The order of the low levels of two electrons on charges 3/2, 3/2 and 1 (line, R = 2.5 bohr)

Two electrons move in the continuum around fixed point charges: X(1), X(2) and X(3) lie on a line in that order, with spacing R, where R = 2.5. In atomic units Ĥ = h₁ + h₂ + 1/r₁₂, with h = −∇²/2 − (3/2)/r_X(1) − (3/2)/r_X(2) − 1/r_X(3). Energies omit the Coulomb energy among the centres, (3/2)/2.5 + (9/4)/2.5 + (3/2)/5 = 1.8. The point group is C∞v, of whose rotations about the z axis only multiples of 45° are used to sort the states. Levels are numbered 1¹Σ⁺, 2¹Σ⁺, … in each sector. How much of their order can be proved?

Bounds are rounded outwards (lower ones down, upper ones up). Gaps come from the printed numbers.

The states of h below −0.421 are counted by the eigenvalues above 1 of its Birman–Schwinger kernel. Expanding that in 1518 Sturmians, with a bound on the rest, shows that eigenvalue number 26 is at most 0.978, so there are only 25: 9×σ + 5×π + 2×δ + φ. Gaussian orbitals |i⟩ approximate those, and 3×σ + 2×π more allow for correlation. Bounds on their residuals prove h ≥ Σ eᵢ|i⟩⟨i| − 0.421(1 − P), where P projects on all 32. These are the main ones used below, with their radius about the centre of charge, their mean inverse distance from each kind of centre (which shows where they sit) and their e:

orbital | √⟨r²⟩ | ⟨1/r_X(1)⟩ | ⟨1/r_X(2)⟩ | ⟨1/r_X(3)⟩ | e
1σ | 1.40 | 0.60 | 1.30 | 0.36 | −2.1695
2σ | 2.22 | 1.31 | 0.66 | 0.27 | −1.8592
3σ | 2.88 | 0.27 | 0.51 | 1.04 | −1.3430
1π | 2.51 | 0.39 | 0.50 | 0.30 | −1.0799
4σ | 3.1 | 0.41 | 0.48 | 0.26 | −0.8890

Without repulsion a configuration has its bare energy, the sum of its e. A state with an electron outside P is only known to lie above −2.1695 − 0.421 = −2.5905, a ceiling on every bound from these orbitals. Bazley's projection restores part of the repulsion: by Cauchy–Schwarz, 1/r₁₂ is at least the operator that is (Q r₁₂ Q)⁻¹ on a set Q of configurations and 0 elsewhere, so that replacement lowers every level. Here Q holds all 1024 products, and the true Ĥ in the same space gives upper bounds (24 s). Each gap is relative to the level's distance below the one-electron ion at −2.168.

level | leading configuration (uncertified) | its bare energy | lower | upper | gap
1¹Σ⁺ | (1σ)² 72% | −2.1695 − 2.1695 = −4.3390 | −3.754 | −3.735 | 1.2%
1³Σ⁺ | 1σ 2σ 98% | −2.1695 − 1.8592 = −4.0287 | −3.647 | −3.638 | 0.61%
2¹Σ⁺ | 1σ 2σ 63% | −2.1695 − 1.8592 = −4.0287 | −3.378 | −3.333 | 3.9%
2³Σ⁺ | 1σ 3σ 92% | −2.1695 − 1.3430 = −3.5125 | −3.179 | −3.167 | 1.2%
3¹Σ⁺ | 1σ 3σ 47% | −2.1695 − 1.3430 = −3.5125 | −3.154 | −3.127 | 2.8%
4¹Σ⁺ | (2σ)² 45% | −1.8592 − 1.8592 = −3.7184 | −3.023 | −2.965 | 7.3%
3³Σ⁺ | 2σ 3σ 91% | −1.8592 − 1.3430 = −3.2022 | −2.923 | −2.910 | 1.8%
1³Π | 1σ 1π 93% | −2.1695 − 1.0799 = −3.2494 | −2.870 | −2.860 | 1.4%
5¹Σ⁺ | 2σ 3σ 64% | −1.8592 − 1.3430 = −3.2022 | −2.857 | −2.824 | 5.0%
1¹Π | 1σ 1π 86% | −2.1695 − 1.0799 = −3.2494 | −2.831 | −2.814 | 2.6%
4³Σ⁺ | 1σ 4σ 76% | −2.1695 − 0.8890 = −3.0585 | −2.741 | −2.732 | 1.6%

The same calculation puts every other level at −2.719 or above, so exactly 5·1 + 1·2 + 4·3 + 1·6 = 25 states lie lower, counting each level's spin and spatial degeneracy. The proved order is 1¹Σ⁺ < 1³Σ⁺ < 2¹Σ⁺ < 2³Σ⁺ < 3¹Σ⁺ < 4¹Σ⁺ < 3³Σ⁺ < 1³Π < {5¹Σ⁺, 1¹Π} < 4³Σ⁺, with overlapping enclosures in braces. Repulsion puts 3³Σ⁺ below 1¹Π, although 2σ 3σ starts 0.0472 above 1σ 1π.

Separate Temple–Lehmann bounds with correlated Gaussians narrow 1¹Σ⁺ to [−3.7377003, −3.7376509], 1³Σ⁺ to [−3.6392912, −3.6392716] and 1³Π to [−2.863278, −2.862679].

Where one configuration makes up at least half of both a triplet and a singlet of the same symmetry, the best of these enclosures test Hund's rule. The means are those of the pure configuration in each spin:

configuration | levels | ⟨r₁₂⟩ | ⟨1/r₁₂⟩ | singlet − triplet | lower level
1σ 2σ | 1³Σ⁺, 2¹Σ⁺ | 2.78, 1.86 | 0.401, 0.769 | [0.2612716, 0.3062912] | triplet
2σ 3σ | 3³Σ⁺, 5¹Σ⁺ | 4.32, 4.01 | 0.279, 0.349 | [0.053, 0.099] | triplet
1σ 1π | 1³Π, 1¹Π | 2.78, 2.51 | 0.422, 0.514 | [0.031679, 0.049278] | triplet